Free energy of the Ising ferromagnet in a field on a two-dimensional net with coordination 4 and 5

The infinite net has sites A, B, C and D in each cell (x,y). The bonds are A–B, A–C, A–C(0,−1), A–D, A–D(0,−1), B–C(1,0), B–C(1,−1), B–D, B–D(0,−1) and their translates, where a bare letter means cell 0. Each site has a spin + or −, and δᵢⱼ is 1 for equal spins and 0 otherwise, while uᵢ is 1 for + and 0 for −. The Boltzmann weight has a factor (3/2)^δᵢⱼ for each bond and (5/3)^uᵢ for each site. Up to a shift of the energy's zero, that is H = −ΣJσᵢσⱼ − hΣσᵢ with βJ = 0.203 and βh = 0.255. Z sums these weights on a box of N sites with free boundaries. Bound p = lim (ln Z)/N, which is −βf per site.

Bounds are rounded outwards (lower ones down, upper ones up). Gaps and percentages come from the printed numbers.

Give the states +, − independent probabilities (7/8, 1/8) on A and B; (6/7, 1/7) on C and D. By Gibbs–Bogoliubov, p is at least any state's entropy plus its mean log weight, here 0.39344 + 1.73103 ln(3/2) + (97/112) ln(5/3), so p ≥ 1.5377.

Order the sites by y, then x, then letter, and write the weight as a product of one factor W per site, which depends on that site and on a few earlier ones, its shield. Summing over the last site turns its W into a number R(shield), and so on backwards, so each site multiplies Z by between min R and max R. Moving a positive factor from some sites in one W to their translates in another leaves p unchanged, and can make R more even. Each site is numbered 0, and its shield 1, 2, … is the first k of its list, but always includes those before the semicolon, with which it interacts.
A: D(0,−1), C(0,−1); C(1,−1), B(−1,0), D(−1,0), D(1,−1), C(−1,0), C(2,−1), D(−2,0)
B: A, C(1,−1), D(0,−1); D(1,−1), C(2,−1), B(−1,0), D(−1,0), D(2,−1), C(−1,0)
C: A, B(−1,0); D(−1,0), B, C(−1,0), D(1,−1), D(−2,0), C(1,−1), C(2,−1)
D: B, A; C, D(1,−1), D(−1,0), C(1,−1), C(2,−1), C(−1,0), D(2,−1)

With nothing moved, only the sites that interact with site 0 matter.
A: W = (3/2)^(δ₀₁ + δ₀₂) · (5/3)^u₀, so R(++) = 15/4 + 1 = 19/4, R(+−) = R(−+) = 5/2 + 3/2 = 4, R(−−) = 5/3 + 9/4 = 47/12.
B: W = (3/2)^(δ₀₁ + δ₀₂ + δ₀₃) · (5/3)^u₀, so R(+++) = 45/8 + 1 = 53/8, R(++−) = R(+−+) = R(−++) = 15/4 + 3/2 = 21/4, R(+−−) = R(−+−) = R(−−+) = 5/2 + 9/4 = 19/4, R(−−−) = 5/3 + 27/8 = 121/24.
C: W = (3/2)^(δ₀₁ + δ₀₂) · (5/3)^u₀, so R(++) = 15/4 + 1 = 19/4, R(+−) = R(−+) = 5/2 + 3/2 = 4, R(−−) = 5/3 + 9/4 = 47/12.
D: W = (3/2)^(δ₀₁ + δ₀₂) · (5/3)^u₀, so R(++) = 15/4 + 1 = 19/4, R(+−) = R(−+) = 5/2 + 3/2 = 4, R(−−) = 5/3 + 9/4 = 47/12.
Hence 47/12 × 19/4 × 47/12 × 47/12 ≤ e^(4p) ≤ 19/4 × 53/8 × 19/4 × 19/4, and 1.413 ≤ p ≤ 1.642.

At k = 2, move factors from 2 of A to 0 of C; 1 of A to 0 of D; 1 of B to 0 of A; 2 of B to 0 of C; 1 of C to 0 of A; 2 of C to 0 of B; 2 of D to 0 of A and 1 of D to 0 of B.
A: W = (3/2)^(δ₀₁ + δ₀₂) · (5/3)^u₀ · (5/6)^(u₁ + u₂) · (9/7)^u₀ · (7/6)^u₀ · (8/7)^u₀, so R(++) = 125/28 + 25/36 = 325/63, R(+−) = R(−+) = 25/7 + 5/4 = 135/28, R(−−) = 20/7 + 9/4 = 143/28.
B: W = (3/2)^(δ₀₁ + δ₀₂ + δ₀₃) · (5/3)^u₀ · (7/9)^u₁ · (6/7)^(−u₀ + u₂) · (8/7)^u₀, so R(+++) = 5 + 2/3 = 17/3, R(++−) = 10/3 + 1 = 13/3, R(+−+) = 91/18, R(+−−) = 469/108, R(−++) = 39/7, R(−+−) = 67/14, R(−−+) = 67/12, R(−−−) = 403/72.
C: W = (3/2)^(δ₀₁ + δ₀₂) · (5/3)^u₀ · (6/5)^u₀ · (7/6)^(u₀ − u₁ − u₂), so R(++) = 27/7 + 36/49 = 225/49, R(+−) = R(−+) = 3 + 9/7 = 30/7, R(−−) = 7/3 + 9/4 = 55/12.
D: W = (3/2)^(δ₀₁ + δ₀₂) · (5/3)^u₀ · (6/5)^u₀ · (7/8)^(u₁ + u₂), so R(++) = 441/128 + 49/64 = 539/128, R(+−) = R(−+) = 21/8 + 21/16 = 63/16, R(−−) = 2 + 9/4 = 17/4.
Hence 135/28 × 13/3 × 30/7 × 63/16 ≤ e^(4p) ≤ 325/63 × 17/3 × 225/49 × 17/4, and 1.466 ≤ p ≤ 1.587.

Next, arbitrary moved factors are optimized for each side separately, the lower one by a local search. The upper bound is then the Markov entropy decomposition, which replaces the entropy per site by that of a site given its shield. Gaps are relative to Δ = p − 1.4047, the gain over uniformly random states, which is 0.149 at the midpoint of the best bounds.
k | shield states | p ≥ | p ≤ | gap/Δ | time
2 | 20 | 1.549 | 1.572 | 15% | 0.1 s
3 | 32 | 1.5518 | 1.5597 | 5.3% | 0.1 s
4 | 64 | 1.5528 | 1.5551 | 1.5% | 0.2 s
5 | 128 | 1.55319 | 1.55381 | 0.42% | 0.2 s
6 | 256 | 1.55327 | 1.55352 | 0.17% | 0.3 s
7 | 512 | 1.553310 | 1.553389 | 0.053% | 0.5 s
8 | 1,024 | 1.553324 | 1.553343 | 0.013% | 2 s
9 | 2,048 | 1.5533269 | 1.5533335 | 0.0044% | 8 s

The Bethe approximation, 1.5517, lies 1.1% of Δ below the best lower bound. At k = 7, the upper bound is 1.642 with nothing moved, 1.5822 with one-site factors, 1.554002 with pairs, 1.553393 with triples, 1.553390 with four-site factors and 1.553389 with all.

The local distribution that attains the k = 9 upper bound has, uncertified, ⟨δᵢⱼ⟩ = 0.754 and ⟨uᵢ⟩ = 0.821, against 0.769 and 0.866 in the product state. With the weight (5/3)^(uᵢ) changed to w^(uᵢ), w = 500/303 gives p ≤ 1.5451761 and w = 101/60 gives p ≤ 1.5615231. As p is convex in ln w, with slope ⟨uᵢ⟩, chords to p ≥ 1.5533269 prove 0.8191 ≤ ⟨uᵢ⟩ ≤ 0.8238, averaged over sites.